Sturmian bounds for He₄H₂⁹⁺ as a piece of the body-centred cubic lattice

Nuclei 1–6, of charges 2, 2, 1, 1, 2, 2, are fixed at (0,1,0), (1,0,1), (1,2,1), (2,1,0), (2,1,2) and (3,2,1), in units of 0.8/√3. An electron in ℝ³, at distances r₁, …, r₆ from them, has H = −½Δ − 2/r₁ − 2/r₂ − 1/r₃ − 1/r₄ − 2/r₅ − 2/r₆ in atomic units. We enclose its ground energy E.

Bounds are rounded outwards (lower ones down, upper ones up), and the ratios Mv/v up for E's lower bound and down for its upper one. Gaps and percentages of −E come from the printed bounds.

The point group C₂ makes the sites within {1,6}, {2,5} and {3,4} equivalent. The table gives the distances Rᵢⱼ, the potential of the other charges Zⱼ, and ⟨H⟩ (rounded up) in each nucleus's own 1s orbital. Distances, overlaps and matrices are shown rounded, but used unrounded.
site | to 1 | to 2 | to 3 | to 4 | to 5 | to 6 | Σ Zⱼ/Rᵢⱼ | 1s energy
1 | 0 | 0.8 | 0.8 | 0.924 | 1.31 | 1.53 | 7.67 | −9.15
2 | 0.8 | 0 | 0.924 | 0.8 | 0.8 | 1.31 | 8.86 | −10.0
3 | 0.8 | 0.924 | 0 | 0.8 | 0.8 | 0.924 | 10.6 | −7.49
Site 2 gives E ≤ −10.0, and merging all 10 units of charge gives E ≥ −50.

In the inner product of −½Δ + k²/2, k/rᵢ = Σₙ Pᵢₙ/n, where Pᵢₙ projects on the n² Sturmians of shell n about site i (hydrogen orbitals, all with exponent k). So H ≥ −k²/2 exactly when K = Σ ZᵢPᵢₙ/n is at most k (Birman–Schwinger). Past shell N, replacing 1/n by 1/(N+1) raises K and gives a lower bound on E, while replacing it by 0 gives an upper bound. As Σₙ Pᵢₙ = 1, either leaves a finite matrix.

For N = 1, K ≤ 5 + ½Σ ZᵢPᵢ₁, and that sum's nonzero eigenvalues are those of Mᵢⱼ = S(Rᵢⱼ)Zⱼ, with the overlap S(R) = (1+kR)e^(−kR). For a positive v, the top one lies between the least and greatest (Mv)ᵢ/vᵢ (Collatz–Wielandt). At k = 6.2, S(0.8) = 0.042, S(0.924) = 0.022, S(1.31) = 0.0028 and S(1.53) = 0.00079. Here are M, with its columns summed over equivalent sites, and a v:
M | 1,6 | 2,5 | 3,4 | v | Mv/v
1 | 2.002 | 0.089 | 0.064 | 1 | 2.155
2 | 0.089 | 2.084 | 0.064 | 1 | 2.237
3 | 0.127 | 0.127 | 1.042 | 1 | 1.297
So K ≤ 5 + 2.237/2 ≤ 6.2, and E ≥ −19.22.
For the upper bound, K ≥ Σ ZᵢPᵢ₁. At k = 3.3, S(0.8) = 0.260, S(0.924) = 0.192, S(1.31) = 0.071 and S(1.53) = 0.039. Here are M, with its columns summed over equivalent sites, and a v:
M | 1,6 | 2,5 | 3,4 | v | Mv/v
1 | 2.077 | 0.662 | 0.452 | 3 | 3.411
2 | 0.662 | 2.520 | 0.452 | 4 | 3.354
3 | 0.904 | 0.904 | 1.260 | 3 | 3.368
So K reaches 3.354 ≥ 3.3, and E ≤ −5.445.

More shells, with k tuned, give these bounds in interval arithmetic. Only functions invariant under C₂ are needed, as the ground state is positive.
N | functions | tail 10/(N+1) | lower | upper | gap/(−E) | time
1 | 3 | 5 | −18.6 | −5.5 | 109% | 20 ms
2 | 15 | 10/3 | −13.1 | −8.8 | 36% | 10 ms
3 | 42 | 5/2 | −12.3 | −11.0 | 11% | 20 ms
4 | 90 | 2 | −12.10 | −11.77 | 2.8% | 20 ms
6 | 273 | 10/7 | −12.033 | −11.954 | 0.66% | 60 ms
8 | 612 | 10/9 | −12.017 | −11.980 | 0.31% | 0.3 s
12 | 1950 | 10/13 | −12.009 | −11.996 | 0.11% | 3.6 s
From N = 8 to 12 the gap falls like N^−2.6. The upper bound passes site 2's −10.0 by N = 3. An uncertified Ritz calculation in 330 Gaussians gives −12.004.

A cut only misprices the weight beyond it. Here, uncertified, are the N = 12 trial state's weights ⟨Pᵢₙ⟩ in percent, the Gaussians' ⟨1/rᵢ⟩ = −∂E/∂Zᵢ, and the same derivative of the N = 2 lower bound.
site | n=1 | 2 | 3 | 4 | 5 | n>5 | ⟨1/rᵢ⟩ | at N=2
1 | 9.9 | 23.7 | 34.4 | 21.9 | 5.9 | 4.2 | 1.24 | 1.73
2 | 27.6 | 37.1 | 25.9 | 6.7 | 1.2 | 1.5 | 1.75 | 2.26
3 | 16.7 | 41.4 | 33.4 | 5.3 | 1.1 | 2.1 | 1.54 | 1.66
So ⟨−½Δ⟩ ≈ −12.00 + 4×1.24 + 4×1.75 + 2×1.54 ≈ 3.0. Cutting only some sites from 8 shells to 2 drops the lower bound from −12.02 to −12.54 for {1,6} (4.3% of −E), −12.19 for {2,5} (1.4%) and −12.10 for {3,4} (0.67%).

Taking one nucleus away, with the others fixed, releases its repulsion less the rise in E:
removed | N | new E | repulsion lost | net energy released
1 | 10 | [−9.901, −9.885] | [15.338, 15.339] | [13.214, 13.244]
2 | 8 | [−9.217, −9.185] | [17.726, 17.727] | [14.902, 14.948]
3 | 8 | [−10.571, −10.532] | [10.580, 10.581] | [9.103, 9.156]
Losing nucleus 2 provably releases most among these.